Moment hierarchy for the spin-1 Heisenberg model on a modulated triangular lattice, J = (−1, 1)

Spins 1 sit on an infinite triangular lattice with a periodic pattern of couplings. Its 2D cell has three sites (A1 to A3), and A2(1,0) is A2 shifted by (1,0) cells. Each cell's nine bonds form two symmetry classes:
class 1, J₁ = −1: A1–A2, A1–A3, A2–A3 (making triangles)
class 2, J₂ = 1: A1–A2(1,0), A1–A2(1,−1), A1–A3(0,−1), A1–A3(1,−1), A2–A3(−1,0), A2–A3(0,−1) (making a connected net)
H = Σ J Sᵢ·Sⱼ counts each bond once, with ħ = 1. Bound the ground-state energy per site, e.

Bounds and proved ranges are rounded outwards (lower ends down, upper ends up), and a tiny safety margin can shift even round values. Gaps and percentages come from the printed numbers.

Let c₁, c₂ be the means of ⟨S·S⟩ over each class. Then e = −c₁ + 2c₂. Adding angular momenta shows −c₁ ≥ −1 on a bond and 3c₂ ≥ −3 on a triangle (A1, A2(1,0), A3(1,−1)). Multiplying by 1 and 2/3 and summing gives e ≥ −3.0000.

Any state bounds e from above. These repeat a unit along the given cell vectors, perhaps with commuting or disjoint gates on top, so that interval arithmetic can evaluate them on the infinite lattice.
optimized unit | repeated by | e ≤
nine unentangled spins | (1,1) (1,−2) | −2 + 10⁻⁶
nine spins with 27 commuting gates exp(−iθSᶻSᶻ), one a bond, in local axes | (1,1) (1,−2) | −2.1555
one 9-site cluster | (1,1) (1,−2) | −2.1181
one 10-site and one 8-site cluster joined by four 3-site and one 2-site gate | (3,−3) (1,1) | −2.1674

The matrix ⟨P†Q⟩ over any list of operators is positive semidefinite in every state. A ground state averaged over symmetries keeps its energy, so entries can be equated under translations and 6 point operations, and many vanish or coincide by spin symmetries and time reversal. Optimizing over the remaining entries, or moments, is a semidefinite program, whose dual certificate is verified in interval arithmetic. The list is centred on A1, with 1 included, and reach is the sum of an operator's sites' distances from the centre, in bonds. For example, with A1, A2, A2(1,0) as sites 0 to 2, the matrix's real part, summed over components, includes
P \ Q | S₀ | S₁ | S₂ | iS₀×S₁ | iS₀×S₂
S₀ | 2 | c₁ | c₂ | −c₁ | −c₂
S₁ | c₁ | 2 | ⟨S₁·S₂⟩ | c₁ | 0
S₂ | c₂ | ⟨S₁·S₂⟩ | 2 | 0 | c₂
iS₀×S₁ | −c₁ | c₁ | 0 | 4 − c₁ − ⟨(S₀·S₁)²⟩ | 2⟨S₁·S₂⟩ − Re⟨(S₀·S₁)(S₀·S₂)⟩
iS₀×S₂ | −c₂ | 0 | c₂ | 2⟨S₁·S₂⟩ − Re⟨(S₀·S₁)(S₀·S₂)⟩ | 4 − c₂ − ⟨(S₀·S₂)²⟩

rung | operators added (how many) | moments | e ≥ | relative gap to −2.1674 | uncertified c₁, c₂ | seconds
1 | Sᵢ to reach 1 (7) | 6 | −4.0001 | 85% | 2.00, −1.00 | <0.1
2 | Sᵢ to reach 3 (37) | 36 | −4.0001 | 85% | 2.00, −1.00 | <0.1
3 | Sᵢ·Sⱼ on bonds to reach 5 (72) | 225 | −4.0001 | 85% | 2.00, −1.00 | <0.1
4 | Sᵢ×Sⱼ on bonds to reach 4 (42) | 411 | −2.3682 | 9.3% | 0.93, −0.72 | 0.2
5 | rank-2 SᵢSⱼ on bonds to reach 4 (42) | 411 | −2.3682 | 9.3% | 0.93, −0.72 | 0.2
6 | products of spins two steps apart to reach 2 (63) | 1038 | −2.3169 | 6.9% | 0.91, −0.70 | 0.9
7 | three-spin products to reach 2 (60) | 1352 | −2.2921 | 5.8% | 0.92, −0.69 | 2
8 | Sᵢ to reach 5 (91); Sᵢ·Sⱼ on bonds to reach 6 (90); Sᵢ×Sⱼ on bonds to reach 7 (132); rank-2 SᵢSⱼ on bonds to reach 6 (90); products of spins two steps apart to reach 3 (135) | 4257 | −2.2709 | 4.8% | 0.91, −0.68 | 36
Rank 2 is the symmetric traceless part of the tensor product, and pairs two steps apart get all three products. Three-spin products live on connected triples, as Sᵢ(Sⱼ·Sₖ) and Sᵢ·(Sⱼ×Sₖ). The levels of a bond require −c₁ ≥ −1, but rungs 1, 2 and 3 have −2.00, −2.00 and −2.00. Rung 4 has −0.93.

Starting from rung 7's −2.2921, each group of operators is either dropped or extended by one shell, and the extensions' gains were used to choose rung 8:
operators | e ≥ if dropped | next reach (how many) | moments | e ≥ if extended
Sᵢ | −2.3472 | 4 (61) | 1783 | −2.2878
Sᵢ·Sⱼ on bonds | −2.3082 | 6 (90) | 1471 | −2.2915
Sᵢ×Sⱼ on bonds | −2.3940 | 5 (72) | 1746 | −2.2833
rank-2 SᵢSⱼ on bonds | −2.2921 | 5 (72) | 1746 | −2.2920
products of spins two steps apart | −2.3165 | 3 (135) | 1908 | −2.2867
three-spin products | −2.3169 | 3 (156) | 2878 | −2.2791
Dropping Sᵢ×Sⱼ on bonds costs most, 0.1019 or 82% of that rung's gap. Of the extensions that were run, that of three-spin products gains most, 0.013 or 10% of that rung's gap.

Rung 8 raises the −3.0000 worked out above to −2.2709, with a separate certificate that isn't printed. So −2.2709 ≤ e ≤ −2.1674, which is 0.1674 to 0.2709 below the unentangled state's −2. Diagonalizing 9 sites with periods (1,1) (1,−2) gives an uncertified −2.3763, which the lower bound rules out for the infinite lattice. Minimizing and maximizing a mean under rung 7 and e ≤ −2.1674 bounds it too.
symmetry-averaged mean | rung 8, uncertified | best trial state | proved range
c₁ | 0.915 | 0.922 | ≥ 0.677
c₂ | −0.678 | −0.623 | −0.746 to −0.584
S·S on A1–A1(1,0) (2 steps) | −0.425 | not run | −0.631 to −0.063
S·S on A1–A1(1,−1) (2 steps) | −0.530 | not run | −0.938 to −0.182
S·S on A1–A2(−1,0) (3 steps) | −0.445 | not run | −0.692 to 0.150
S·S on A1–A2(2,0) (3 steps) | −0.365 | not run | −0.688 to 0.698
S·S on A1–A1(2,0) (4 steps) | −0.389 | not run | not run

At other values of the spin S, rung 7 and a state with commuting gates, its repeating unit and angles chosen afresh for each row, give these bounds, beside the rung's uncertified means, all divided by S²:
S | e/S² ≥ | e/S² ≤ | relative gap | c₁ | c₂ | S·S on A1–A1(1,0)
1/2 | −2.6058 | −2.3190 | 12% | 0.86 | −0.87 | −0.44
3/2 | −2.1839 | −2.1028 | 3.9% | 0.95 | −0.62 | −0.46
2 | −2.1336 | −2.0768 | 2.7% | 0.96 | −0.59 | −0.48
5/2 | −2.1048 | −2.0613 | 2.1% | 0.97 | −0.57 | −0.48
3 | −2.0861 | −2.0510 | 1.7% | 0.98 | −0.55 | −0.49